One biased qubit and two modes with transverse and quadrature coupling

With Pauli matrices X, Y, Z and untruncated oscillators a and b, in units of a's quantum,
H = 0.5X + Z + a†a + 2b†b + 0.8X(a + a†) + [0.5iYb† + h.c.].
Bound the ground energy E from below, by sums of squares and by constraints on the ground state's moments.

Bounds are rounded outwards (lower ones down, upper ones up). Gaps and percentages come from the printed numbers, unless stated otherwise.

H is real. A Ritz state with up to 10 quanta gives E ≤ −1.52157510, which is S ≈ 0.404 below the uncoupled level at −1.118. Dropping the squares A†A with A = 0.8X + a and 2A†A with A = 0.25iY + b leaves −0.765 + 0.5X + Z, so E ≥ −1.8831, a gap of 0.89 S.

Any other squares A†A may be dropped too, if what remains acts on the qubit alone. Letting A combine a, a†, b, b† and qubit operators of the same symmetry gives −1.5628, closing 89% of that gap. Further terms in A, the best pair first, with the runners-up in brackets:
Za and Za†: −1.5353, 96% closed (in their place, the pair with Zb would reach about −1.5466 and that with Xa −1.5515).
iYa and iYa†: −1.5234, 99% closed (in their place, the pair with Zb would reach about −1.5325 and that with iYb −1.5337).

Pruned and rounded, such a certificate is H = R + Σ Qᵢⱼvᵢ†vⱼ, with Q positive semidefinite and given by its lower triangle:
v = (X, iY, Z, b, b†, iYa, iYa†, Za, Za†),
Q = [0.309; −0.5, 0.888; −0.124, 0.15, 0.103; −0.092, 0.345, 0.03, 1.969; 0.092, −0.155, −0.03, 0, 0.031; 0.156, −0.254, −0.063, −0.047, 0.047, 0.081; −0.156, 0.254, 0.063, 0.047, −0.047, −0.079, 0.081; −0.196, 0.491, −0.093, 0.057, −0.084, −0.1, 0.1, 0.706; −0.196, 0.309, 0.093, 0.084, −0.057, −0.1, 0.1, 0.079, 0.132].
Expanding reproduces H's terms with oscillators, for example:
Xa: 0.491 + 0.309 − 0.063 + 0.063 = 0.8
iYb: −0.345 − 0.155 = −0.5
a†a: 0.081 + 0.081 + 0.706 + 0.132 = 1
b†b: 1.969 + 0.031 = 2
a: −0.254 + 0.254 − 0.093 + 0.093 = 0
iYa: 0.196 − 0.196 = 0
Za: −0.156 + 0.156 = 0
Xb: −0.092 + 0.092 = 0
Zb: 0.03 − 0.03 = 0
a²: −0.079 + 0.079 = 0
What remains is R = −1.544, so E ≥ −1.544. This short version closes 94% of the first gap.

Allowing every A that is linear in the oscillators is the same as minimizing ⟨H⟩ over moments of degree 2 with all ⟨A†A⟩ ≥ 0, and gives −1.52257. An eigenstate also has ⟨[H, O]⟩ = 0, which that optimum violates. Of the most violated cases, these four gain most, with shares from unrounded bounds:
[H, Za] = −0.8iY − iYa − Za − 1.6i(Ya² + Ya†a) + Xab − Xb†a has the mean 0.016. Imposed alone, it closes 6.0% of what is left.
[H, iYa] = −0.8Z + 2Xa − iYa − Za − 1.6(Za² + Za†a) has the mean 0.018. Imposed alone, it closes 2.2% of what is left.
[H, Xa] = −0.8 − Xa + 2iYa − Zab + Zb†a has the mean 0.0044. Imposed alone, it closes under 1% of what is left.
[H, iYb] = 0.5 + 2Xb − 2iYb − Zb − 1.6(Zab + Za†b) has the mean −0.0036. Imposed alone, it closes under 1% of what is left.
A ground state has ⟨O†[H, O]⟩ ≥ 0 as well, since O cannot lower its energy. The cases that limit the fourth moments are
O = a²: ⟨1.6Xa†²a + 2a†²a²⟩ ≤ 0.
O = ab: ⟨0.5iYa†b†a + 0.8Xa†b†b + 3a†b†ab⟩ ≤ 0.
O = b²: ⟨iYb†²b + 4b†²b²⟩ ≤ 0.

In the table O runs over the products whose commutator fits the degree, and ⟨Oᵢ†[H, Oⱼ]⟩ is a positive matrix.
constraints | moments | lower bound | gap/S | time
degree 2: squares | 32 | −1.52257 | 0.0025 | 9 ms
and [H, O] | 32 | −1.52210 | 0.0013 | 9 ms
and O†[H, O] | 32 | −1.52210 | 0.0013 | 10 ms
degree 4: squares alone | 145 | −1.52257 | 0.0025 | 60 ms
and O†[H, O] for O = a², ab, b² | 145 | −1.521641 | 1.6e-4 | 60 ms
and [H, O] | 145 | −1.521597 | 5.4e-5 | 90 ms
and O†[H, O] | 145 | −1.52157513 | 7.4e-8 | 0.1 s
Squares of degree 4 alone gain nothing, as their quartic terms cannot cancel. The solver's residuals are bounded with the ground state's ‖aᵏψ‖ ≤ 0.8ᵏ and ‖bᵏψ‖ ≤ 0.25ᵏ, which follow from taking those powers for O. Maximizing ⟨H⟩ under the last row's constraints gives E ≤ −1.5215734 with no trial state.

With ⟨H⟩ held below the Ritz bound, the sixth row encloses these moments of the equal mixture of ground states:
moment | first row's optimum (uncertified) | proved
⟨X⟩ | −0.699 | [−0.7027, −0.7025]
⟨Z⟩ | −0.613 | [−0.6130, −0.6129]
⟨Xa⟩ | −0.526 | [−0.5235, −0.5233]
⟨iYb⟩ | 0.096 | [0.0954, 0.0955]
⟨a²⟩ | 0.420 | [0.4187, 0.4188]
⟨a†a⟩ | 0.357 | [0.3560, 0.3562]
⟨b†b⟩ | 0.010 | [0.0097, 0.0098]